Hydrogen in a lens-shaped cavity

Hard paraboloids keep an electron to r + z < 6 and r − z < 12, with H = −½∇² − 1/r, in atomic units. Enclose E, the lowest level with L_z = 1, in the 3D continuum.

Bounds are rounded outwards (lower ones down, upper ones up), as are the least and greatest ratios before they are added. Gaps come from the printed numbers.

The cavity runs from z = −6 to 3, so the free atom gives E ≥ −0.125. The ball of radius 3 about the nucleus fits inside, so a local-energy bound in it gives E ≤ 0.4813. The ball of radius 9 contains the cavity, so a local-energy bound in it gives E ≥ −0.1138.

With ξ = r + z, η = r − z and ψ = (x + iy) f(ξ)g(η), r(H − ε)ψ/ψ = α(ξ) + β(η) − 1, where
  αf = −ξf″ − 2f′ − ½εξf,
  βg = −ηg″ − 2g′ − ½εηg.
For positive f and g that vanish at the wall, min α + min β ≥ 1 proves E ≥ ε, and max α + max β ≤ 1 proves E ≤ ε, since (H − ε)ψ/ψ then has one sign (Barta). Put ξ = 6t in f and η = 12t in g, with derivatives in t from now on. When a quotient's numerator and denominator are expanded in t^j(1 − t)^(n − j), it is a weighted mean of the ratios of their coefficients.

At ε = −0.04:
  15αf = −2.5t f″ − 5f′ + 1.8t f, and a finite α needs f″(1) = −2f′(1),
  f = (1 − t)(13 − 12t + 5t² − t³) = 13 − 25t + 17t² − 6t³ + t⁴,
  α = (125 − 106.6t + 28.4t² + 9t³ − 1.8t⁴)/[15(13 − 12t + 5t² − t³)],
  with ratios 125/195 ≈ 0.6410, 393.4/600 ≈ 0.6557, 458.6/705 ≈ 0.6505, 246/375 ≈ 0.6560, 54/75 ≈ 0.7200.
  75βg = −6.25t g″ − 12.5g′ + 18t g, and a finite β needs g″(1) = −2g′(1),
  g = (1 − t)(6 − 7t + 4t² − t³) = 6 − 13t + 11t² − 5t³ + t⁴,
  β = (162.5 − 142t − t² + 72t³ − 18t⁴)/[75(6 − 7t + 4t² − t³)],
  with ratios 162.5/450 ≈ 0.3611, 508/1275 ≈ 0.3984, 548/1425 ≈ 0.3846, 294/750 ≈ 0.3920, 73.5/150 ≈ 0.4900.
Since 0.641 + 0.361 > 1, E ≥ −0.04.

At ε = −0.02:
  15αf = −2.5t f″ − 5f′ + 0.9t f,
  f = (1 − t)(18 − 16t + 6t² − t³) = 18 − 34t + 22t² − 7t³ + t⁴,
  α = (170 − 143.8t + 35.6t² + 5.4t³ − 0.9t⁴)/[15(18 − 16t + 6t² − t³)],
  with ratios 170/270 ≈ 0.6296, 536.2/840 ≈ 0.6383, 624.2/990 ≈ 0.6305, 325.2/525 ≈ 0.6194, 66.3/105 ≈ 0.6314.
  75βg = −6.25t g″ − 12.5g′ + 9t g,
  g = (1 − t)(14 − 14t + 6t² − t³) = 14 − 28t + 20t² − 7t³ + t⁴,
  β = (350 − 274t − t² + 54t³ − 9t⁴)/[75(14 − 14t + 6t² − t³)],
  with ratios 350/1050 ≈ 0.3333, 1126/3150 ≈ 0.3575, 1277/3600 ≈ 0.3547, 630/1875 ≈ 0.3360, 120/375 ≈ 0.3200.
Since 0.639 + 0.358 < 1, E ≤ −0.02.

Polynomials fitted to flatten α and β do better, and are checked exactly. Numerical solutions guide the fits and each ε. The ranges are taken at ε ≈ E, and gaps are relative to the free level's binding 1/8. Degrees 2 and 3 gave no enclosure.
degree | range of α | range of β | lower | upper | relative gap | seconds
4 | 0.0074 | 0.014 | −0.035 | −0.024 | 0.088 | 0.1
6 | 1.6e-5 | 8.7e-5 | −0.027960 | −0.027923 | 3.0e-4 | 0.1
8 | 1.7e-8 | 3.0e-7 | −0.02794095 | −0.02794083 | 9.6e-7 | 0.1
α and β approach the separation constants 0.6395 and 0.3605 (uncertified).

Varying the limit on r + z:
limit on r + z | lower | upper
4.2 | 0.06393 | 0.06394
5.4 | −0.00499 | −0.00498
6 | −0.02795 | −0.02794
8.4 | −0.07970 | −0.07969